Ground-state bootstrap of a Kerr oscillator with two- and three-photon driving

A bosonic mode a has, with no cut-off on the number of quanta,
  H = a†²a² − a†a − (a†² + a²) + 0.25(a†³ + a³).
Bound its lowest eigenvalue E₀ on both sides.

Bounds, including derived ones, are rounded outwards (lower ones down, upper ones up). Widths and growth factors come from the printed numbers, and keep two significant digits.

Means are taken in a ground state, averaged over complex conjugation, so they are real. The equation of motion is
  [a, H] = 2a†a² + 0.75a†² − 2a† − a
For y(m, n) = ⟨a†ᵐaⁿ⟩, stationarity is the recursion
  2(m − n) y(m + 1, n + 1) − 0.75n y(m + 2, n − 1) + 0.75m y(m − 1, n + 2) + 2n y(m + 1, n − 1) + (m − n)(m + n − 2) y(m, n) − 2m y(m − 1, n + 1) − 0.75n(n − 1) y(m + 1, n − 2) + 0.75m(m − 1) y(m − 2, n + 1) + n(n − 1) y(m, n − 2) − m(m − 1) y(m − 2, n) − 0.25n(n − 2)(n − 1) y(m, n − 3) + 0.25m(m − 2)(m − 1) y(m − 3, n) = 0
Some of its first cases, as ⟨[O, H]⟩ = 0, are
  O = a: 2⟨a†a²⟩ + 0.75⟨a²⟩ − 3⟨a⟩ = 0
  O = a²: 4⟨a†a³⟩ + 1.5⟨a†a²⟩ − 4⟨a†a⟩ + 1.5⟨a⟩ − 2 = 0
  O = a†a²: 2⟨a†²a³⟩ − 0.75⟨a⁴⟩ + 1.5⟨a†a³⟩ + 2⟨a³⟩ − 3⟨a†a²⟩ + 1.5⟨a²⟩ − 2⟨a⟩ = 0
  O = a³: 6⟨a†a⁴⟩ + 2.25⟨a†²a²⟩ + 3⟨a³⟩ − 6⟨a†a²⟩ + 4.5⟨a†a⟩ − 6⟨a⟩ + 1.5 = 0
No operator lowers the ground energy, so ⟨O†[H, O]⟩ ≥ 0:
  O = a: −2⟨a†²a²⟩ − 0.75⟨a³⟩ + 2⟨a²⟩ + ⟨a†a⟩ ≥ 0
  O = a†: 2⟨a†²a²⟩ + 0.75⟨a³⟩ − 2⟨a²⟩ + 3⟨a†a⟩ − 1 ≥ 0
  O = a†a: −2.25⟨a³⟩ + 4⟨a²⟩ ≥ 0
  O = a²: −4⟨a†³a³⟩ − 1.5⟨a†a⁴⟩ + 4⟨a†a³⟩ − 1.5⟨a³⟩ + 2⟨a²⟩ ≥ 0
  O = a†²: 4⟨a†³a³⟩ + 1.5⟨a†a⁴⟩ − 4⟨a†a³⟩ + 24⟨a†²a²⟩ + 4.5⟨a³⟩ − 10⟨a²⟩ + 24⟨a†a⟩ ≥ 0

By themselves, squares O†O with O above degree 2 add nothing, since their leading terms can't cancel. They count in the rows that impose both ⟨O†O⟩ ≥ 0 and ⟨O†[H, O]⟩ ≥ 0. The table has the least and greatest ⟨H⟩ that the constraints allow, for all O up to a degree, from exactly checked semidefinite duals. The width between them is relative to 0.0348, the best upper bound's gain over the best coherent state, whose energy is about −3.4153.

constraints | free moments | lower | upper | width | seconds
squares only | 8 | −3.4702 | none | — | 0.01
both, degree 2 | 8 | −3.4679 | −0.9628 | 72 | 0.04
both, degree 3 | 11 | −3.45030 | −1.9510 | 43 | 0.06
both, degree 4 | 14 | −3.4500598240 | −3.4440 | 0.17 | 0.1
both, degree 5 | 17 | −3.4500598231 | −3.4500598227 | 1.1×10⁻⁸ | 0.2

A trial state with 70 oscillator states gives E₀ ≤ −3.4500598230. With constraints left out at degree 4, and a looser tolerance that alone can cost up to 4×10⁻¹⁰, each bound's distance from the opposite end of the best interval, [−3.4500598231, −3.4500598230], grows by the factor in brackets:

restriction | lower | upper
O above degree 2 only annihilates | −3.4527 (×2.6×10⁶) | −1.9371 (×250)
O above degree 2 has at most one creation operator | −3.4500612 (×1400) | −2.8807 (×94)
⟨O†[H, O]⟩ ≥ 0 only to degree 3, stationarity kept | −3.4500598257 (×2.7) | −3.4411 (×1.5)
⟨O†O⟩ only to degree 3 | −3.45017 (×1.1×10⁵) | −2.0632 (×230)

With ⟨H⟩ at most the trial state's energy, the constraints bound other means, beside uncertified values.

mean of | certified at degree 4 | an optimum with squares only
a†a | [2.05359, 2.05360] | 2.07
a†²a² | [4.05838, 4.05839] | 4.02
a† + a | [−2.84324, −2.84323] | −2.78
a†² + a² | [4.00758, 4.00759] | 3.99

The best coherent state, rounded to a = −1.4, gives E₀ ≤ −3.4104. The ratio ⟨a†²a²⟩/⟨a†a⟩² is in [0.9623, 0.9624], so the number distribution is narrower than Poisson's.